39 electrons in a two-dimensional parabolic dot

N = 39 electrons have H = Σ½(pᵢ² + rᵢ²) + ΣV(rᵢⱼ) on ℝ², in oscillator units, with V = 10/r for each of 741 pair distances r. The ratio of the oscillator length to the effective Bohr radius is thus 10. E is the ground-state energy.

Bounds are rounded outwards (lower ones down, upper ones up), and the constants in the Onsager bound in the safe direction. Gaps come from the printed numbers.

Filling shells gives 2 × 1 + 4 × 2 + 6 × 3 + 8 × 4 + 10 × 5 + 9 × 6 = 164 for V = 0, of which 163 is internal. Keeping fractions x of the internal kinetic energy and y of the trap leaves 163√(xy).

Tangent: convexity in r² gives 1/r ≥ 3/(2 × 7.35) − r²/(2 × 7.35³). Over 741 pairs that uses 39 × 10/7.35³ = 0.98221 of the trap, so E ≥ 1 + 163√0.01779 + 11115/7.35, at least 1534.98.

Pairs: give them 0.8 of the kinetic energy and 0.99 of the trap, as 1.6p²/39 + 0.99r²/78 + 10/r each. Its levels are certified to be at least 2.0856 if even and 2.0864 if odd, and the Young diagram [2¹⁹,1] allows the most even pairs, (741 − 342)/2 = 199.5. So E ≥ 1 + 163√(0.2 × 0.01) + 199.5 × 2.0856 + 541.5 × 2.0864 ≥ 1554.15. Giving them everything, as Hall and Post do, yields 1555.66, which is better.

Onsager: centre a countercharge 39 on the centre of mass, ρ = 0, with surface density ∝ √(9.8² − ρ²). In the plane its potential is at least 29.25π(1 − ρ²/192.08)/9.8, and its self-energy is 456.3π/9.8. Spreading each electron on a sphere of radius 9.8/√117 costs at most √117/9.8. As field energy is positive, ΣV + 0.976332 × ½Σρᵢ² ≥ 10 × (219.4146 − 43.0459) up to rounding, so E ≥ 1 + 163√0.023668 + 1763.6870, at least 1789.76.

From above, average the C(12, 9) determinants of least quanta at internal frequency Ω. By relative quanta q, with 1/r in units of √(πΩ/2):
q | pairs | ⟨1/r⟩ | product
0 | 11337/256 | 1 | 44.2852
1 | 495549/2816 | 1/2 | 87.9881
2 | 88371/1408 | 1/2 | 31.3817
3 | 122877/704 | 3/8 | 65.4529
4 | 70635/1408 | 3/8 | 18.8126
5 | 167391/1408 | 5/16 | 37.1518
6 | 20517/704 | 5/16 | 9.1073
7 | 40509/704 | 35/128 | 15.7339
8 | 31311/2816 | 35/128 | 3.0403
9 | 42525/2816 | 63/256 | 3.7163
10 | 189/128 | 63/256 | 0.3634
The sum is 317.0335, so the energy is 1 + 81.5(Ω + 1/Ω) + 3973.4257√Ω, and Ω = 0.12 gives E ≤ 2066.39.

Relative to the shift 2066.39 − 164, the gaps are 28% for the tangent, 27% for pairs and 15% for Onsager, so 1789.76 ≤ E ≤ 2066.39.

For other N:
N | free | tangent point | tangent bound | radius | Onsager | Ω | upper
19 | 56 | 5.8 | 452.14 | 7.75 | 485.18 | 0.14 | 601.61
38 | 158 | 7.3 | 1469.42 | 9.7 | 1708.89 | 0.12 | 1976.99
40 | 170 | 7.45 | 1601.99 | 9.85 | 1872.39 | 0.12 | 2157.38
78 | 462 | 9.25 | 4926.18 | 12.3 | 6074.95 | 0.1 | 6706.42